Casimir bounds for Ni₄Cu₄ as a sawtooth ring of 4 triangles

Sites 1, 3, 5, 7 are Ni²⁺ (s = 1); sites 2, 4, 6, 8 are Cu²⁺ (s = 1/2). H = Σ J Sᵢ·Sⱼ over 12 bonds (model values, cm⁻¹):
J = 60 on 1–2, 1–8, 2–3, 3–4, 4–5, 5–6, 6–7, 7–8
J = −4 on 1–3, 1–7, 3–5, 5–7
Bound E₀, the lowest of its 1296 energies, by splitting H into solvable pieces.

Bounds are rounded outwards (lower ones down, upper ones up). Gaps, the slack and its shares come from the printed numbers.

If H is a sum of pieces, E₀ is at least the sum of their lowest eigenvalues. S(A) sums the spins on the sites A, so S(A)² = Σ s(s+1) + 2Σ Sᵢ·Sⱼ. Two such spins of sizes a and b, coupled to c (written a ⊗ b → c), have S(A)·S(B) = [c(c+1) − a(a+1) − b(b+1)]/2. Images are under the 8 symmetries generated by (2 8)(3 7)(4 6) and (1 3)(4 8)(5 7).

Minimizing each bond, E₀ ≥ −8×60×(1/2)×(1 + 1) − 4×4×1×1 = −496. That would need S₂·S(1,3) = −2×1 = −2, below its minimum −1.5.

A star is a site with some of its neighbours. A linear program shares the couplings among stars:
  60 S₂·S(1,3) ≥ −60×(1/2)×(2 + 1) = −90; likewise S₄·S(3,5), S₆·S(5,7) and S₈·S(1,7)
  −4 S₁·S₃ ≥ −4×1×1 = −4; likewise S₁·S₇, S₃·S₅ and S₅·S₇
So E₀ ≥ −4×90 − 4×4 = −376. Triangles such as S(1,2,3)² gain nothing. Bicliques such as S(1,5)·S(3,7) gain nothing.

Any state's mean energy bounds E₀ from above. A collinear state with 2, 4, 6, 8 down satisfies every bond and gives −8×30 − 4×4 = −256. In a coupled state Sᵢ acts as gᵢS(A) (projection theorem), with g = 1 at first. Joining A to B adds the energy K times the product S(A)·S(B), where K = Σ J gᵢgⱼ over the bonds between them:
  Align S(1,7) to 2: g = 1/2, inner bonds −4×1 = −4.
  Align S(2,6) to 1: g = 1/2.
  Align S(3,5) to 2: g = 1/2, inner bonds −4×1 = −4.
  S(3,5) with S₄, 2 ⊗ 1/2 → 3/2: product (3.75 − 6 − 0.75)/2 = −1.5, K = 2×60×(1/2) = 60, energy −90; g scales by (6 − 1.5)/3.75 = 6/5 and −1/5.
  S(1,7) with S₈, 2 ⊗ 1/2 → 3/2: product (3.75 − 6 − 0.75)/2 = −1.5, K = 2×60×(1/2) = 60, energy −90; g scales by (6 − 1.5)/3.75 = 6/5 and −1/5.
  S(1,7,8) with S(3,4,5), 3/2 ⊗ 3/2 → 3: product (12 − 3.75 − 3.75)/2 = 2.25, K = −2×4×(3/5)×(3/5) = −2.88, energy −6.48; g scales by 1/2 and 1/2.
  S(1,3,4,5,7,8) with S(2,6), 3 ⊗ 1 → 2: product (6 − 12 − 2)/2 = −4, K = 4×60×(3/10)×(1/2) = 36, energy −144.
So E₀ ≤ −2×4 − 2×90 − 6.48 − 144 = −338.48, with S = 2.

method | certified E₀ | relative gap to −363.43
12 bonds | ≥ −496.00 | 36%
+ 48 stars | ≥ −376.00 | 3.5%
+ 4 triangles | ≥ −376.00 | 3.5%
+ 1 biclique | ≥ −376.00 | 3.5%
+ mixtures of S(A)², S(B)², S(A)·S(B) (<0.1 s) | ≥ −376.00 | 3.5%
SDP, ⟨O†O⟩ ≥ 0 for O linear in the spins (6 moments, <0.1 s) | ≥ −619.88 | 71%
SDP, O quadratic (55 moments, <0.1 s) | ≥ −366.08 | 0.73%
collinear | ≤ −256.00 | 30%
coupled | ≤ −338.48 | 6.9%
diagonalization (blocks ≤ 76, <0.1 s) | −363.44 to −363.43 | 0

Uncertified ⟨Sᵢ·Sⱼ⟩, averaged over images, in the ground state (coupled state in brackets): −0.728 (−0.675) on 1–2, 0.879 (0.905) on 1–3. The last split's slack, −363.43 + 376 = 12.57, divides among its pieces by how far their means in that state (from unrounded correlations) exceed their minima:
piece | mean | minimum | share with images
60 S₂·S(1,3) | −87.34 | −90 | 85%
−4 S₁·S₃ | −3.52 | −4 | 15%

Diagonalization finds S = 2 for the ground state. It puts other total spins, led by 1, above −317.01, so at least 46.42 cm⁻¹ higher.